# A lower bound from sets of anticommuting Pauli strings: one Cl–O σ bond and one lone pair of dichlorine monoxide

Dichlorine monoxide (Cl₂O, SMILES ClOCl, with its heavy atoms numbered from the left). Bond lengths in Å: O–Cl3 1.69. We keep 4 electrons in 3 localized RHF/cc-pVDZ orbitals, and freeze the other 38. Filled in the mean field: 1 = σ(O–Cl3), 2 = p(O). Empty: 3 = σ*(O–Cl3).

H = Σ h_pq E_pq + ½ Σ (pq|rs) (E_pq E_rs − δ_qr E_ps), where E_pq = a†_p↑ a_q↑ + a†_p↓ a_q↓. It is defined by these rounded integrals, in units of 5 millihartree, with h_pq = h_qp and (pq|rs) = (qp|rs) = (rs|pq). Any others are zero.
h11 = −547, h22 = −509, h33 = −367, h13 = −93
(11|11) = 139, (11|22) = 118, (11|33) = 116, (22|22) = 159, (22|33) = 103, (33|33) = 108
(12|12) = 8, (13|13) = 34, (23|23) = 5
(11|13) = 20, (22|13) = 39, (33|13) = 11
(12|23) = 5

Proved bounds are rounded outwards, and the gaps between them come from the printed numbers. Means, estimates and other approximate numbers below are rounded one at a time, so a list of them can miss its exact total in the last digit, and one that shows as zero may just be small. The bounds and gains that are used to compare choices come from unrounded coefficients, so a proof with rounded ones can differ from them. Choices that are combined are tuned again together, so their gains do not simply add.

The aim is to bound the lowest energy E with two up and two down electrons from below, mainly by using which terms of H anticommute.

## Pauli strings

Give each spin orbital a qubit, and write a string as its 3 up qubits, a dot and its 3 down qubits. The Jordan–Wigner mapping turns an occupation into (1 − Z)/2, and a hop a†_p a_q + a†_q a_p into (XZ…ZX + YZ…ZY)/2, running from p to q. With fixed numbers of up and down electrons, exchanging X and Y in a half that has an even number of each, as all of ours do, leaves a string's mean unchanged, and so does exchanging the two halves, in a ground state that is even or odd under reversing all spins. So we may add up the coefficients of such equivalent strings, and later use whichever of them is convenient. Then E is the mean, in that ground state, of
−1008 + 264.5 ZII·III + 215 IZI·III + 113.5 IIZ·III + 55 ZZI·III + 41 ZIZ·III + 34.75 ZII·ZII + 59 ZII·IZI + 58 ZII·IIZ + 49 IZZ·III + 39.75 IZI·IZI + 51.5 IZI·IIZ + 27 IIZ·IIZ − 34 XIX·III − 82 XZX·III − 20 XZX·ZII − 39 XZX·IZI − 11 XZX·IIZ + 8 XXI·XXI + 10 XXI·IXX + 34 XZX·XZX + 5 IXX·IXX

Each string P has P² = 1, so 1 ± P = (1 ± P)²/2 is a square. Bounding every string by itself gives E ≥ −1008 − 1251 = −2259.

## A trial state

H is small enough to diagonalize numerically, so we use the ground state and its energy to choose a short trial state, allowing up to nine configurations and 36 determinants in all. For an upper bound, mix these configurations, where |220⟩ means a†_1↑ a†_1↓ a†_2↑ a†_2↓ acting on the vacuum, and so on:
φ1 = |220⟩
φ2 = |022⟩
The determinant |220⟩ has the energy −2·547 − 2·509 + 139 + 159 + 4·118 − 2·8 = −1358. By the Slater–Condon rules, the lower triangle of ⟨φi|H + 1358|φj⟩ is
φ1: 0
φ2: 34, 275
Take ψ = 50 φ1 − 6 φ2. Then ⟨ψ|H + 1358|ψ⟩ = −10500 and ⟨ψ|ψ⟩ = 2536, so E ≤ −1358 − 10500/2536 ≤ −1362.14.

## Using the numbers of electrons

A term c P wastes |c| + c ⟨P⟩, which we work out, like the later slacks and sums of squares, from unrounded means. In ψ, the strings with only Z waste about 661.9, and the others waste 235.0. But the numbers of electrons are fixed, so
M↑ = 1 + ZII·III + IZI·III + IIZ·III
is zero. So we can add ½ (M B + B M) for any B, which is the product M B without the pairs of strings that anticommute. Each string in B adds its coefficient to all its products with a single Z, so it can reduce several of them at once. We can also subtract a product (1 ± P)(1 ± P′) of commuting strings, which is a square, and wastes little if one factor nearly vanishes in ψ. We let B have a constant, each single Z and each hop with a nonzero (pq|rr), and allow every product in which P and P′ are single Z, or are ZZ that share a Z. We expect good multiples to cancel the strings whose signs are wrong for ψ, and to leave large ones with the right sign, as the next step will need those. To find the multiples, we don't use ψ, but look ahead, and tune them for a high bound together with sets of anticommuting strings of any size, with a small penalty on the products. We keep those multiples throughout, though others may suit single strings or pairs better. With multiples that were tuned numerically, together with anticommuting sets, adding
M↑ (−83.5 − 26.75 ZII·III − 28.25 IZI·III − 14.25 IIZ·III − 34.75 III·ZII − 28.25 III·IZI − 23.25 III·IIZ + 34.5 XZX·III + 39 III·XZX)
and subtracting
11.5(1 + IZI·III)(1 + III·IZI) + 3.75(1 − IIZ·III)(1 − III·IIZ)
leaves the constant −1176 and these strings.

| string | coefficient | mean in ψ |
| --- | --- | --- |
| ZII·III | 119.5 | −0.97 |
| IZI·III | 52 | −1.00 |
| ZII·IZI | −4 | 0.97 |
| IZZ·III | 6.5 | −0.97 |
| XIX·III | 0.5 | 0.00 |
| XZX·III | −8.5 | 0.00 |
| XZX·ZII | 19 | 0.00 |
| XZX·IIZ | 28 | 0.00 |
| XXI·XXI | 8 | 0.00 |
| XXI·IXX | 10 | 0.00 |
| XZX·XZX | 34 | −0.24 |
| IXX·IXX | 5 | 0.00 |

The products waste about 0.2. Now the strings with only Z waste about 3.7 and the others 105.0, and bounding each by itself gives E ≥ −1176 − 295 = −1471.

## Pairs of anticommuting strings

Two strings anticommute when the number of places at which they have different letters, neither of them I, is odd. If all the strings in A = Σ c P anticommute with each other, their cross terms cancel and A² = Σ c². So for any r ≥ √(Σ c²), r + A ≥ (r + A)²/2r ≥ 0, and the whole set costs r in place of Σ |c|. We take r to be that root, rounded up. A small term x that joins a large term z then adds only about x²/2z. So we expect a string whose mean is small to do best with a partner that is large and already has the right sign. A large string can be divided among several sets, and it is best divided in proportion to the sizes of its partners.

Searching numerically through the 49 inequivalent pairs for the best bound, and then dropping any that add little, gives these.

| set | r | slack in ψ |
| --- | --- | --- |
| 12 ZII·III − 8.5 XZX·III | 14.71 | 3.05 |
| 26.7 ZII·III + 19 XZX·ZII | 32.78 | 6.84 |
| 39.4 ZII·III + 28 XZX·IIZ | 48.34 | 10.06 |
| 18.1 IZI·III + 8 XXI·XXI | 19.79 | 1.69 |
| 22.6 IZI·III + 10 XXI·IYY | 24.72 | 2.12 |
| 41.4 ZII·III + 29.4 XZX·XZX | 50.78 | 3.60 |
| 6.5 IZZ·III + 4.6 XZX·XZX | 7.97 | 0.57 |
| 11.3 IZI·III + 5 IYY·IXX | 12.36 | 1.06 |

That leaves, outside any set,
−4 ZII·IZI + 0.5 XIX·III
whose sizes add up to 4.5, with a slack of about 0.61 in ψ.
Hence E ≥ −1176 − 14.71 − 32.78 − 48.34 − 19.79 − 24.72 − 50.78 − 7.97 − 12.36 − 4.5 = −1391.95.

## Larger sets

The same square shows that the means of anticommuting strings obey the uncertainty relation Σ ⟨P⟩² ≤ 1. The bound above, with its best shares, would be reached if each string had the mean −c/r of its set, or ±1 outside any set. A larger set can help only if those means break the relation. Repeat the numerical search, with sets of any size. Its result includes five larger sets. The table has the three with the largest r, and for comparison four random sets, cut to their three largest strings. The last column is what each would add alone to the pairs' bound (computed, not proved).

| source | strings | means that reach the bound | their sum of squares | the same sum in ψ | gain |
| --- | --- | --- | --- | --- | --- |
| the search | ZII·III, XZX·IIZ, XXI·XXI, YYI·IYY, XZX·YZY | −0.82, −0.58, −0.40, −0.40, −0.58 | 1.66 | 1.00 | 12.9 |
| the search | IZI·III, XXI·XXI, XXI·IYY, IYY·YYI, IYY·IXX | −0.91, −0.40, −0.40, −0.40, −0.40 | 1.49 | 1.00 | 3.5 |
| the search | ZII·III, XZX·ZII, YYI·XXI, XXI·IYY, XZX·XZX | −0.82, −0.58, −0.40, −0.40, −0.58 | 1.66 | 1.00 | 10.9 |
| random | XZX·III, IXX·XXI, IXX·IYY | 0.58, −0.40, −0.40 | 0.66 | 0.00 | 0.0 |
| random | XZX·IIZ, YYI·IYY, XZX·YZY | −0.58, −0.40, −0.58 | 0.83 | 0.06 | 0.0 |
| random | ZII·XZX, YYI·YYI, IYY·IXX | −0.58, −0.40, −0.40 | 0.66 | 0.00 | 0.0 |
| random | ZII·XZX, YYI·IYY, IYY·XXI | −0.58, −0.40, −0.40 | 0.66 | 0.00 | 0.0 |

In full, that search gives these sets.

| set | r | slack in ψ |
| --- | --- | --- |
| 9.6 ZII·III − 5.1 XZX·III + 0.4 XXI·XXI + 0.4 XXI·IYY | 10.89 | 1.56 |
| 6.5 IZZ·III − 3.4 XZX·III + 0.3 XXI·XXI + 0.3 XXI·IYY | 7.35 | 1.03 |
| 44.4 ZII·III + 19 XZX·ZII + 2.1 YYI·XXI + 2 XXI·IYY + 13.7 XZX·XZX | 50.29 | 3.91 |
| 65.5 ZII·III + 28 XZX·IIZ + 3.1 XXI·XXI + 3.1 YYI·IYY + 20.3 XZX·YZY | 74.2 | 5.76 |
| 52 IZI·III + 2.1 XXI·XXI + 2.1 XXI·IYY + 2.1 IYY·YYI + 5 IYY·IXX | 52.37 | 0.37 |

That leaves, outside any set,
−4 ZII·IZI + 0.5 XIX·III
whose sizes add up to 4.5, with a slack of about 0.61 in ψ.
Hence E ≥ −1176 − 10.89 − 7.35 − 50.29 − 74.2 − 52.37 − 4.5 = −1375.6.

## Result

So −1375.60 ≤ E ≤ −1362.14 is proved for this Hamiltonian. The window is 13.46 wide (about 67 millihartree). Diagonalizing in floating point gives E ≈ −1362.25, which isn't part of the proof.

# The same method for 4 electrons in 3 orbitals of dichlorine monoxide with its O–Cl3 bond stretched to 3.30 Å

Dichlorine monoxide (Cl₂O, SMILES ClOCl, with its heavy atoms numbered from the left), with its O–Cl3 bond stretched from 1.69 to 3.30 Å. Bond lengths in Å: Cl1–O 1.69. We keep 4 electrons in 3 localized RHF/cc-pVDZ orbitals, and freeze the other 38. Filled in the mean field: 1 = σ(O–Cl3), 2 = p(O). Empty: 3 = σ*(Cl1–O–Cl3).

H = Σ h_pq E_pq + ½ Σ (pq|rs) (E_pq E_rs − δ_qr E_ps), where E_pq = a†_p↑ a_q↑ + a†_p↓ a_q↓. It is defined by these rounded integrals, in units of 5 millihartree, with h_pq = h_qp and (pq|rs) = (qp|rs) = (rs|pq). Any others are zero.
h11 = −329, h22 = −454, h33 = −320, h13 = −110
(11|11) = 79, (11|22) = 85, (11|33) = 78, (22|22) = 162, (22|33) = 88, (33|33) = 78
(12|12) = 4, (13|13) = 41, (23|23) = 4
(11|13) = 11, (22|13) = 51, (33|13) = 14
(12|23) = 4

The aim is to bound the lowest energy E with two up and two down electrons from below, mainly by using which terms of H anticommute.

## Pauli strings

Give each spin orbital a qubit, and write a string as its 3 up qubits, a dot and its 3 down qubits. With fixed numbers of up and down electrons, exchanging X and Y in a half that has an even number of each, as all of ours do, leaves a string's mean unchanged, and so does exchanging the two halves, in a ground state that is even or odd under reversing all spins. So we may add up the coefficients of such equivalent strings, and later use whichever of them is convenient. Then E is the mean, in that ground state, of
−796.75 + 149 ZII·III + 204 IZI·III + 137.5 IIZ·III + 40.5 ZZI·III + 18.5 ZIZ·III + 19.75 ZII·ZII + 42.5 ZII·IZI + 39 ZII·IIZ + 42 IZZ·III + 40.5 IZI·IZI + 44 IZI·IIZ + 19.5 IIZ·IIZ − 47 XIX·III − 97 XZX·III − 11 XZX·ZII − 51 XZX·IZI − 14 XZX·IIZ + 4 XXI·XXI + 8 XXI·IXX + 41 XZX·XZX + 4 IXX·IXX

Bounding every string by itself gives E ≥ −796.75 − 1073.75 = −1870.5.

## A trial state

H is small enough to diagonalize numerically, so we use the ground state and its energy to choose a short trial state, allowing up to nine configurations and 36 determinants in all. For an upper bound, mix these configurations, where |220⟩ means a†_1↑ a†_1↓ a†_2↑ a†_2↓ acting on the vacuum, and so on:
φ1 = |220⟩
φ2 = |022⟩
The determinant |220⟩ has the energy −2·329 − 2·454 + 79 + 162 + 4·85 − 2·4 = −993. By the Slater–Condon rules, the lower triangle of ⟨φi|H + 993|φj⟩ is
φ1: 0
φ2: 41, 29
Take ψ = 10 φ1 − 7 φ2. Then ⟨ψ|H + 993|ψ⟩ = −4319 and ⟨ψ|ψ⟩ = 149, so E ≤ −993 − 4319/149 ≤ −1021.98.

## Using the numbers of electrons

A term c P wastes |c| + c ⟨P⟩, which we work out, like the later slacks and sums of squares, from unrounded means. In ψ, the strings with only Z waste about 610.0, and the others waste 238.5. But the numbers of electrons are fixed, so
M↑ = 1 + ZII·III + IZI·III + IIZ·III
is zero. So we can add ½ (M B + B M) for any B, which is the product M B without the pairs of strings that anticommute. With multiples that were tuned numerically, together with anticommuting sets, adding
M↑ (−110.5 − 8.5 ZII·III − 32.5 IZI·III − 9.5 IIZ·III − 19.75 III·ZII − 25.25 III·IZI − 18.75 III·IIZ + 54.75 XZX·III + 42.25 III·XZX)
and subtracting
15.25(1 + IZI·III)(1 + III·IZI) + 0.5(1 + ZIZ·III)(1 + ZII·IIZ)
leaves the constant −973.5 and these strings.

| string | coefficient | mean in ψ |
| --- | --- | --- |
| ZII·III | 10.25 | −0.34 |
| IZI·III | 5.25 | −1.00 |
| IIZ·III | −1.25 | 0.34 |
| ZZI·III | −0.5 | 0.34 |
| ZII·IZI | −2.5 | 0.34 |
| IIZ·IIZ | 0.25 | 1.00 |
| XIX·III | 7.75 | 0.00 |
| XZX·ZII | 31.25 | 0.00 |
| XZX·IZI | −8.75 | 0.00 |
| XZX·IIZ | 28.25 | 0.00 |
| XXI·XXI | 4 | 0.00 |
| XXI·IXX | 8 | 0.00 |
| XZX·XZX | 41 | −0.94 |
| IXX·IXX | 4 | 0.00 |

The products waste about 0.0. Now the strings with only Z waste about 10.0 and the others 94.5, and bounding each by itself gives E ≥ −973.5 − 153 = −1126.5.

## Pairs of anticommuting strings

Searching numerically through the 61 inequivalent pairs for the best bound, and then dropping any that add little, gives these.

| set | r | slack in ψ |
| --- | --- | --- |
| 10.25 ZII·III + 10.85 XZX·IIZ | 14.93 | 11.42 |
| 7.75 XIX·III + 8.2 IIZ·XZX | 11.29 | 11.29 |
| −8.75 XZX·IZI + 9.2 IIZ·XZX | 12.7 | 12.70 |
| 5.25 IZI·III + 8 XXI·IYY | 9.57 | 4.32 |
| −2.5 ZII·IZI + 2.5 XZX·XZX | 3.54 | 0.34 |
| 31.25 XZX·ZII + 30.7 XZX·XZX | 43.81 | 14.96 |
| 4 YYI·XXI + 3.9 XZX·XZX | 5.59 | 1.93 |
| 3.9 XZX·XZX + 4 IXX·IYY | 5.59 | 1.93 |

That leaves, outside any set,
−1.25 IIZ·III − 0.5 ZZI·III + 0.25 IIZ·IIZ
whose sizes add up to 2, with a slack of about 1.65 in ψ.
Hence E ≥ −973.5 − 14.93 − 11.29 − 12.7 − 9.57 − 3.54 − 43.81 − 5.59 − 5.59 − 2 = −1082.52.

## Larger sets

Repeat the numerical search, with sets of any size. Its result includes five larger sets. The table has the three with the largest r, and for comparison four random sets, cut to their three largest strings. The last column is what each would add alone to the pairs' bound (computed, not proved).

| source | strings | means that reach the bound | their sum of squares | the same sum in ψ | gain |
| --- | --- | --- | --- | --- | --- |
| the search | ZII·III, XZX·ZII, YYI·XXI, XXI·IYY, XZX·XZX | −0.69, −0.71, −0.71, −0.84, −0.70 | 2.68 | 1.00 | 11.4 |
| the search | XZX·IZI, IIZ·XZX, YYI·XXI, IYY·IYY | 0.69, −0.73, −0.71, −0.71 | 2.02 | 0.00 | 4.2 |
| the search | ZII·IZI, XZX·IIZ, XZX·XZX, IXX·YYI, IYY·IXX | 0.71, −0.73, −0.70, −0.84, −0.71 | 2.74 | 1.00 | 6.0 |
| random | XZX·ZII, XZX·XZX, IYY·XXI | −0.71, −0.70, −0.84 | 1.70 | 0.88 | 3.7 |
| random | XZX·IZI, IIZ·XZX, YYI·IXX | 0.69, −0.73, −0.84 | 1.70 | 0.00 | 2.7 |
| random | ZII·XZX, YYI·IYY, IYY·XXI | −0.71, −0.84, −0.84 | 1.91 | 0.00 | 1.0 |
| random | IIZ·XZX, YYI·IXX, IYY·YYI | −0.73, −0.84, −0.84 | 1.93 | 0.00 | 1.0 |

In full, that search gives these sets.

| set | r | slack in ψ |
| --- | --- | --- |
| 10.25 ZII·III + 31.25 XZX·ZII + 2.7 YYI·XXI + 5.8 XXI·IYY + 29.6 XZX·XZX | 44.71 | 13.39 |
| −1.25 IIZ·III + 4 XZX·IIZ + 3.8 XZX·XZX + 0.7 IXX·YYI + 0.6 IYY·IXX | 5.74 | 1.74 |
| −2.5 ZII·IZI + 8 XZX·IIZ + 7.6 XZX·XZX + 1.5 IXX·YYI + 1.1 IYY·IXX | 11.47 | 3.47 |
| 7.75 XIX·III + 7.6 IIZ·XZX + 0.6 YYI·XXI + 1.1 IYY·IYY | 10.93 | 10.93 |
| −8.75 XZX·IZI + 8.65 IIZ·XZX + 0.7 YYI·XXI + 1.2 IYY·IYY | 12.39 | 12.39 |

That leaves, outside any set,
5.25 IZI·III − 0.5 ZZI·III + 0.25 IIZ·IIZ
whose sizes add up to 6, with a slack of about 0.83 in ψ.
Hence E ≥ −973.5 − 44.71 − 5.74 − 11.47 − 10.93 − 12.39 − 6 = −1064.74.

## Result

So −1064.74 ≤ E ≤ −1021.98 is proved for this Hamiltonian. The window is 42.76 wide (about 214 millihartree). Diagonalizing in floating point gives E ≈ −1022.09, which isn't part of the proof.

# The same method for 4 electrons in 4 orbitals of the cation C=C=C[SH2+] with its C3–S bond stretched to 2.85 Å

The cation C₃H₅S⁺ (SMILES C=C=C[SH2+], with its heavy atoms numbered from the left), with its C3–S bond stretched from 1.81 to 2.85 Å. Bond lengths in Å: C2–C3 1.30. We keep 4 electrons in 4 localized RHF/6-31G orbitals, and freeze the other 34. Filled in the mean field: 1 = π(C2–C3), 2 = p(S). Empty: 3 = π*(C2–C3), 4 = π*′(C2–C3). Only the repulsion integrals that round to at least 30 millihartree in size are kept, and the mean field of the others is included in h.

H = Σ h_pq E_pq + ½ Σ (pq|rs) (E_pq E_rs − δ_qr E_ps), where E_pq = a†_p↑ a_q↑ + a†_p↓ a_q↓. It is defined by these rounded integrals, in units of 10 millihartree, with h_pq = h_qp and (pq|rs) = (qp|rs) = (rs|pq). Any others are zero.
h11 = −149, h22 = −139, h33 = −139, h44 = −110, h14 = 5, h23 = 9
(11|11) = 47, (11|22) = 19, (11|33) = 43, (11|44) = 47, (22|22) = 42, (22|33) = 26, (22|44) = 18, (33|33) = 53, (33|44) = 42, (44|44) = 52
(14|14) = 14, (23|23) = 5
(11|23) = −7, (22|14) = −3, (22|23) = 6, (33|14) = −8, (33|23) = −8, (44|14) = 3, (44|23) = −7

The aim is to bound the lowest energy E with two up and two down electrons from below, mainly by using which terms of H anticommute.

## Pauli strings

Give each spin orbital a qubit, and write a string as its 4 up qubits, a dot and its 4 down qubits. With fixed numbers of up and down electrons, exchanging X and Y in a half that has an even number of each, as all of ours do, leaves a string's mean unchanged, and so does exchanging the two halves, in a ground state that is even or odd under reversing all spins. So we may add up the coefficients of such equivalent strings, and later use whichever of them is convenient. Then E is the mean, in that ground state, of
−303 + 23.5 ZIII·IIII + 57.5 IZII·IIII + 4 IIZI·IIII − 16 IIIZ·IIII + 9.5 ZZII·IIII + 21.5 ZIZI·IIII + 16.5 ZIIZ·IIII + 11.75 ZIII·ZIII + 9.5 ZIII·IZII + 21.5 ZIII·IIZI + 23.5 ZIII·IIIZ + 10.5 IZZI·IIII + 9 IZIZ·IIII + 10.5 IZII·IZII + 13 IZII·IIZI + 9 IZII·IIIZ + 21 IIZZ·IIII + 13.25 IIZI·IIZI + 21 IIZI·IIIZ + 13 IIIZ·IIIZ + 8 XZIX·IIII + 3 XIZX·IIII − 9 XZZX·IIII + 3 XZZX·IZII + 8 XZZX·IIZI − 3 XZZX·IIIZ − 12 IXXI·IIII + 7 ZXXI·IIII + 7 IXXZ·IIII + 7 IXXI·ZIII − 6 IXXI·IZII + 8 IXXI·IIZI + 7 IXXI·IIIZ + 14 XZZX·XZZX + 5 IXXI·IXXI

Bounding every string by itself gives E ≥ −303 − 442 = −745.

## A trial state

H is small enough to diagonalize numerically, so we use the ground state and its energy to choose a short trial state, allowing up to nine configurations and 36 determinants in all. For an upper bound, mix these configurations, where |2↑↓0⟩ means a†_1↑ a†_1↓ a†_2↑ a†_3↓ acting on the vacuum, and so on:
φ1 = |2200⟩
φ2 = |0202⟩
φ3 = |2020⟩
φ4 = |2↑↓0⟩ − |2↓↑0⟩
The determinant |2200⟩ has the energy −2·149 − 2·139 + 47 + 42 + 4·19 = −411. By the Slater–Condon rules, the lower triangle of ⟨φi|H + 411|φj⟩ is
φ1: 0
φ2: 14, 79
φ3: 5, 0, 107
φ4: 2, 0, −26, 74
Take ψ = 20 φ1 − 3 φ2 − φ3 − φ4. Then ⟨ψ|H + 411|ψ⟩ = −1120 and ⟨ψ|ψ⟩ = 412, so E ≤ −411 − 1120/412 ≤ −413.71.

## Using the numbers of electrons

A term c P wastes |c| + c ⟨P⟩, which we work out, like the later slacks and sums of squares, from unrounded means. In ψ, the strings with only Z waste about 229.1, and the others waste 102.1. But the numbers of electrons are fixed, so
M↑ = ZIII·IIII + IZII·IIII + IIZI·IIII + IIIZ·IIII
is zero. So we can add ½ (M B + B M) for any B, which is the product M B without the pairs of strings that anticommute. With multiples that were tuned numerically, together with anticommuting sets, adding
M↑ (−7.25 − 6.5 ZIII·IIII + 0.25 IZII·IIII − 10.75 IIZI·IIII − 9.5 IIIZ·IIII − 10.5 IIII·ZIII − 13 IIII·IIZI − 13 IIII·IIIZ − 3 XZZX·IIII − 7 IXXI·IIII − 2 IIII·XZZX − 7 IIII·IXXI)
and subtracting
3.25(1 + ZIII·IIII)(1 + IZII·IIII) + 1.25(1 + ZIII·IIII)(1 + IIII·ZIII) + 2(1 + ZIII·IIII)(1 − IIII·IIZI) + 0.25(1 + IZII·IIII)(1 − IIIZ·IIII) + 10.5(1 + IZII·IIII)(1 + IIII·IZII) + 4(1 + IZII·IIII)(1 − IIII·IIIZ) + 0.75(1 − IIZI·IIII)(1 − IIIZ·IIII) + 0.25(1 − IIZI·IIII)(1 − IIII·IIZI)
leaves the constant −351.75 and these strings.

| string | coefficient | mean in ψ |
| --- | --- | --- |
| ZIII·IIII | 8.5 | −0.96 |
| IZII·IIII | 21.75 | −0.99 |
| IIIZ·IIII | −18.25 | 0.96 |
| ZIZI·IIII | 4.25 | −0.95 |
| ZIIZ·IIII | 0.5 | −1.00 |
| ZIII·IZII | −1 | 0.95 |
| IIZI·IIIZ | −5 | 0.95 |
| XZIX·IIII | 5 | 0.00 |
| XZZX·IIII | −9 | 0.00 |
| XZZX·ZIII | −2 | 0.00 |
| XZZX·IZII | 1 | 0.00 |
| XZZX·IIZI | 6 | 0.00 |
| XZZX·IIIZ | −5 | 0.00 |
| IXXI·IIII | −12 | −0.09 |
| IXXI·IZII | −13 | 0.10 |
| IXXI·IIZI | 1 | −0.10 |
| XZZX·XZZX | 14 | −0.29 |
| IXXI·IXXI | 5 | −0.09 |

The products waste about 0.2. Now the strings with only Z waste about 1.9 and the others 68.1, and bounding each by itself gives E ≥ −351.75 − 132.25 = −484.

## Pairs of anticommuting strings

Searching numerically through the 77 inequivalent pairs for the best bound, and then dropping any that add little, gives these.

| set | r | slack in ψ |
| --- | --- | --- |
| −0.7 IIIZ·IIII + 0.6 XZIX·IIII | 0.93 | 0.26 |
| 8.5 ZIII·IIII − 7.5 XZZX·IIII | 11.34 | 3.21 |
| −1.7 IIIZ·IIII − 1.5 XZZX·IIII | 2.27 | 0.64 |
| 6.3 IZII·IIII − 6.2 IXXI·IIII | 8.84 | 3.17 |
| 4.25 ZIZI·IIII − 4.3 IXXI·IIII | 6.05 | 2.42 |
| 11.45 IZII·IIII − 11.5 IXXI·IZII | 16.23 | 3.72 |
| −5 IIZI·IIIZ + 4.3 IIZI·XZZX | 6.6 | 1.87 |
| −2 XZZX·ZIII + 1.7 IIZI·XZZX | 2.63 | 2.63 |
| 4.4 XZIX·IIII − 5 IIIZ·XZZX | 6.67 | 6.67 |
| −1.5 IXXI·IIII − 1.5 IZII·IXXI | 2.13 | 2.12 |
| −15.85 IIIZ·IIII + 14 XZZX·XZZX | 21.15 | 1.91 |
| 4 IZII·IIII + 4 IXXI·IXXI | 5.66 | 1.33 |
| IXXI·IIZI + IXXI·IXXI | 1.42 | 1.23 |

That leaves, outside any set,
0.5 ZIIZ·IIII − ZIII·IZII + XZZX·IZII
whose sizes add up to 2.5, with a slack of about 1.05 in ψ.
Hence E ≥ −351.75 − 0.93 − 11.34 − 2.27 − 8.84 − 6.05 − 16.23 − 6.6 − 2.63 − 6.67 − 2.13 − 21.15 − 5.66 − 1.42 − 2.5 = −446.17.

## Larger sets

Repeat the numerical search, with sets of any size. Its result includes six larger sets. The table has the three with the largest r, and for comparison four random sets, cut to their three largest strings. The last column is what each would add alone to the pairs' bound (computed, not proved).

| source | strings | means that reach the bound | their sum of squares | the same sum in ψ | gain |
| --- | --- | --- | --- | --- | --- |
| the search | IIIZ·IIII, XZZX·IIIZ, XZZX·XZZX | 0.75, 0.75, −0.66 | 1.56 | 1.00 | 3.0 |
| the search | IIZI·IIIZ, IXXI·IZII, IIZI·XZZX, IXXI·IXXI | 0.76, 0.71, −0.65, −0.71 | 2.00 | 0.91 | 3.7 |
| the search | ZIZI·IIII, XZIX·IIII, IXXI·IZII, IXXI·IXXI | −0.71, −0.66, 0.71, −0.71 | 1.94 | 0.91 | 2.9 |
| random | ZIZI·IIII, XZIX·IIII, IXXI·IIII | −0.71, −0.66, 0.71 | 1.44 | 0.90 | 1.0 |
| random | ZIII·IZII, XZZX·IIZI, IIII·IXXI | 1.00, −0.65, 0.71 | 1.92 | 0.90 | 0.6 |
| random | IIZI·IIIZ, IIZI·XZZX, IXXI·IXXI | 0.76, −0.65, −0.71 | 1.50 | 0.90 | 1.8 |
| random | XZZX·IIZI, IZII·IXXI, IXXI·IXXI | −0.65, 0.71, −0.71 | 1.42 | 0.02 | 0.7 |

In full, that search gives these sets.

| set | r | slack in ψ |
| --- | --- | --- |
| 8.5 ZIII·IIII − 9 XZZX·IIII | 12.38 | 4.25 |
| 16.55 IZII·IIII − 12 IXXI·IIII | 20.45 | 5.17 |
| −5.2 IIIZ·IIII − 2 XZZX·ZIII + 4 XZZX·XZZX | 6.86 | 0.72 |
| −13.05 IIIZ·IIII − 5 XZZX·IIIZ + 10 XZZX·XZZX | 17.19 | 1.80 |
| 5.2 IZII·IIII − 3.5 IXXI·IZII + 1.3 IXXI·IXXI | 6.41 | 0.78 |
| 4.25 ZIZI·IIII + 5 XZIX·IIII − 4.5 IXXI·IZII + 1.6 IXXI·IXXI | 8.12 | 3.49 |
| −0.8 IIZI·IIIZ + IXXI·IIZI + IZII·XZZX + 0.3 IXXI·IXXI | 1.66 | 0.77 |
| −4.2 IIZI·IIIZ − 5 IXXI·IZII + 6 IIZI·XZZX + 1.8 IXXI·IXXI | 9.05 | 4.40 |

That leaves, outside any set,
0.5 ZIIZ·IIII − ZIII·IZII
whose sizes add up to 1.5, with a slack of about 0.05 in ψ.
Hence E ≥ −351.75 − 12.38 − 20.45 − 6.86 − 17.19 − 6.41 − 8.12 − 1.66 − 9.05 − 1.5 = −435.37.

## Result

So −435.37 ≤ E ≤ −413.71 is proved for this Hamiltonian. The window is 21.66 wide (about 217 millihartree). Diagonalizing in floating point gives E ≈ −413.87, which isn't part of the proof.